Random springs in a harmonic chain with third neighbours: the zero-point energy

Atoms of mass 1 on the infinite chain with third neighbours (short bonds join i to i + 1, and long bonds i to i + 3) have one displacement x each. A site has 2 short bonds and 2 long bonds. A bond costs ½K(x_i − x_j)², with K = 4 (short) and 1 (long). Independently, with probability 2/3, each bond has its stiffness multiplied by 3.
Bound the quantum ground-state energy per atom, e, with ħ = 1.

Bounds and ranges, including those in percent, are rounded outwards (lower ends down, upper ends up). Gaps and other percentages come from the printed bounds.

Let ξ = 1 or 3 be the factor on a bond's stiffness, so that ξ_k = ⟨ξᵏ⟩ = 7/3, 19/3, 55/3, 163/3, 487/3. With D the force-constant matrix in mass-weighted coordinates, e = ½ tr √D per atom. This is 1.47632 to 1.47640 if every ξ = 1, and 2.55707 to 2.55719 if every ξ = 3. It is jointly concave in the ξ's and, as a trace norm, jointly convex in their square roots. By Jensen's inequality, the uniform crystal with ξ = 7/3 gives e ≤ 2.2553, and that with ξ = 2.214 ≤ ⟨√ξ⟩² gives e ≥ 2.1967. The latter is also the energy of two pure domains, up to rounding.

At most μ₀ = 1 mode per atom can have ω > 0. The moments μ_k = tr Dᵏ per atom are sums over closed walks on the springs. Staying on one has the weight K(1/m_i + 1/m_j), and stepping to another at the same atom ±K/m. Using one bond j times brings a factor ξ_j:
μ₁ = 10ξ₁ = 70/3
μ₂ = 68ξ₂ + 66ξ₁² = 790
μ₃ = 520ξ₃ + 1260ξ₁ξ₂ + 240ξ₁³ = 280820/9
μ₄ = 4112ξ₄ + 12576ξ₁ξ₃ + 5778ξ₂² + 9348ξ₁²ξ₂ + 1024ξ₁⁴ = 109013062/81
μ₅ = 32800ξ₅ + 123600ξ₁ξ₄ + 118500ξ₂ξ₃ + 119700ξ₁²ξ₃ + 99300ξ₁ξ₂² + 55840ξ₁³ξ₂ + 12160ξ₁⁵ ≈ 6.132876×10⁷

Now 2e sums ω over the modes, and μ_k sums ω²ᵏ. By Hölder's inequality, e ≤ ½√(μ₀μ₁) ≤ 2.4153 and e ≥ ½√(μ₁³/μ₂) ≥ 2.0050. Polynomials that are nonnegative for ω ≥ 0 and have no odd power beyond ω, summed over the modes, do better:
(ω − 3)²(ω − 7)²(ω² + 20ω + 121) = ω⁶ − 137ω⁴ + 9223ω² − 42000ω + 53361 ≥ 0, so 84000e ≤ 53361μ₀ + 9223μ₁ − 137μ₂ + μ₃, or e ≤ 2.2802.
ω(ω − 4)²(ω − 7)²(149ω³ + 3278ω² + 25589ω + 74536) = 149ω⁸ − 20154ω⁶ + 987029ω⁴ − 25852400ω² + 58436224ω ≥ 0, so 116872448e ≥ 25852400μ₁ − 987029μ₂ + 20154μ₃ − 149μ₄, or e ≥ 2.1543.

Such polynomials with n double roots need the moments up to μ_2n, and the best roots are Gauss nodes. The moments are exact, from an expansion in the fluctuations of ξ with the listed number of terms.
n | μ_2n/μ_(2n−1) | terms | e ≥ | e ≤ | gap/upper bound | seconds from n − 1 to n
2 | 43.1 | 109 | 2.160 | 2.275 | 5.1% | 0.002
3 | 47.3 | 755 | 2.193 | 2.248 | 2.4% | 0.003
4 | 49.4 | 4820 | 2.206 | 2.238 | 1.4% | 0.009
5 | 50.8 | 28848 | 2.2129 | 2.2332 | 0.91% | 0.05
6 | 51.6 | 164866 | 2.2165 | 2.2309 | 0.65% | 0.4
7 | 52.3 | 911910 | 2.2188 | 2.2295 | 0.48% | 3
In all, 2.2188 ≤ e ≤ 2.2295.

The random mixture lies 0.9% to 1.5% above two pure domains. At other probabilities, with n = 6:
probability | μ₁ | μ₂ | e ≥ | e ≤ | excess over domains
0.1 | 12 | 217.44 | 1.5866 | 1.6017 | 0.1% to 1.1%
0.25 | 15 | 352.5 | 1.7614 | 1.7766 | 0.8% to 1.8%
0.5 | 20 | 604 | 2.0397 | 2.0547 | 1.1% to 1.9%
0.75 | 25 | 888.5 | 2.3022 | 2.3163 | 0.6% to 1.3%
0.9 | 28 | 1075.04 | 2.4522 | 2.4655 | 0.1% to 0.7%